Enclosing the natural occupation numbers of 2-borylthiophene

2-Borylthiophene, C₄H₅BS, is the planar ring S–C(BH₂)–CH–CH–CH, numbered 1 to 5 in that order, with B6 on C2. The ring atoms lie on a circle in the yz plane, with z pointing from its centre to S1 and numbers increasing from +z towards +y, and outside bonds are radial (120° angles within substituents). It has S1–C2 = 1.74, C2–C3 = 1.41, C3–C4 = 1.41, C4–C5 = 1.39, C5–S1 = 1.71, C2–B6 = 1.52, B–H = 1.19 and C–H = 1.09 Å. Ĥ is the Coulomb Hamiltonian of 6 π electrons (44 more are frozen) in 6 orbitals: π₁² π₂² π₃² of Hartree–Fock (RHF) in cc-pVDZ, and the 3 virtual π combinations closest to the STO-3G space. Its rounded integrals define a finite-basis problem, not the continuum one. Energies are in mEh, with totals counted from E(RHF) = −576.578 Eh. The Fock levels are π₁ −526 (31% on S1), π₂ −348 (53% on S1), π₃ −338 (38% on C2), π₄ 134 (40% on B6), π₅ 287 (31% on B6) and π₆ 378 (30% on C3). Percentages are uncertified weights of orbitals on atoms and, below, of vectors in excitations i → a of the RHF determinant (only the largest are listed).

ψ is the lowest of 175 ¹A′ states (in Cs), and n₁ ≥ … ≥ n₆ are the eigenvalues of its spin-summed one-electron density matrix. Given sharp floors L under its energy and β under the next level, bound them from the energies E and occupations of trial states φ: configuration interaction truncated by excitation rank. Bounds are rounded outwards. Widths are taken from the printed bounds; other table entries, intermediate steps and diagnostics use unrounded values.

As an exception, sums of occupations come from their rounded bounds. The margin (±) from Weyl's inequality is rounded up.

The second ¹A′ level (53% π₂ → π₄), rounded down, is β = 203. A verified Cholesky factorization of Ĥ − β plus a rank-one term proves that only ψ lies below it (this step needs the whole matrix, and is not timed below). A converged Temple bound gives L ≈ −45.235. By Eckart, the angle between φ and ψ has sin²θ ≤ (E − L)/(β − L). Half of any orbital's occupation is a probability, sin²α, and no measurement separates two states by more than their angle, so α moves by at most θ. By min–max this holds for each n_k.

CISD lies 1.4179 above L, so θ ≤ arcsin √(1.4179/248.235) < 0.07566. Its n₄ = 0.0704 has α = 0.1888, so ψ's lies between 2 sin²(0.1888 − θ) and 2 sin²(0.1888 + θ), in [0.025, 0.137]. Its n₃ = 1.9338 has α = 1.3878, so ψ's lies between 2 sin²(1.3878 − θ) and 2 sin²(1.3878 + θ), in [1.869, 1.978]. Weyl's inequality with the trace distance gives only n₄ = 0.0704 ± 0.152, which does not even prove it positive. The last column divides by the uncertified true n₄ = 0.0765.
φ | dimension | ms to find φ | E − L | θ ≤ | true θ (uncertified) | n₃ of φ | of ψ | n₄ of φ | of ψ | width/n₄
RHF | 1 | <0.1 | 45.2 | 0.442 | 0.25 | 2 | [1.635, 2] | 0 | [0, 0.365] | 4.8
CISD | 55 | 0.5 | 1.42 | 0.0757 | 0.034 | 1.9338 | [1.869, 1.978] | 0.0704 | [0.025, 0.137] | 1.5
CISDT | 120 | 1 | 1.11 | 0.0671 | 0.028 | 1.9329 | [1.876, 1.973] | 0.0715 | [0.030, 0.130] | 1.3
CISDTQ | 165 | 2 | 0.00255 | 0.00321 | 0.0011 | 1.9280 | [1.9256, 1.9304] | 0.0765 | [0.0740, 0.0791] | 0.067
CISDTQ5 | 174 | 2 | 0.000402 | 0.00128 | 0.00037 | 1.9280 | [1.9270, 1.9290] | 0.0765 | [0.0755, 0.0776] | 0.027

With CISDTQ5's θ ≤ 0.00128:
occupation | φ's natural orbital | in φ | α | in ψ
n₁ | 60% π₁ | 1.9930 | 1.5114 | [1.99265, 1.99326]
n₂ | 59% π₂ | 1.9531 | 1.4171 | [1.9523, 1.9539]
n₃ | 97% π₃ | 1.9280 | 1.3799 | [1.9270, 1.9290]
n₄ | 74% π₄ | 0.0765 | 0.1969 | [0.0755, 0.0776]
n₅ | 58% π₆ | 0.0465 | 0.1531 | [0.0457, 0.0473]
n₆ | 39% π₅ | 0.0029 | 0.0379 | [0.00268, 0.00307]

The weak occupations, from n₄ on, add up to [0.1238, 0.1280], while 6 less the others gives [0.1238, 0.1281]. Between 0.02 and 1.98, a common rule for choosing active orbitals, lie n₂ to n₅, and provably no others. Lowering L by 0.1 would widen n₄ to [0.061, 0.093], by 1 to [0.035, 0.133] and by 10 to [0, 0.297].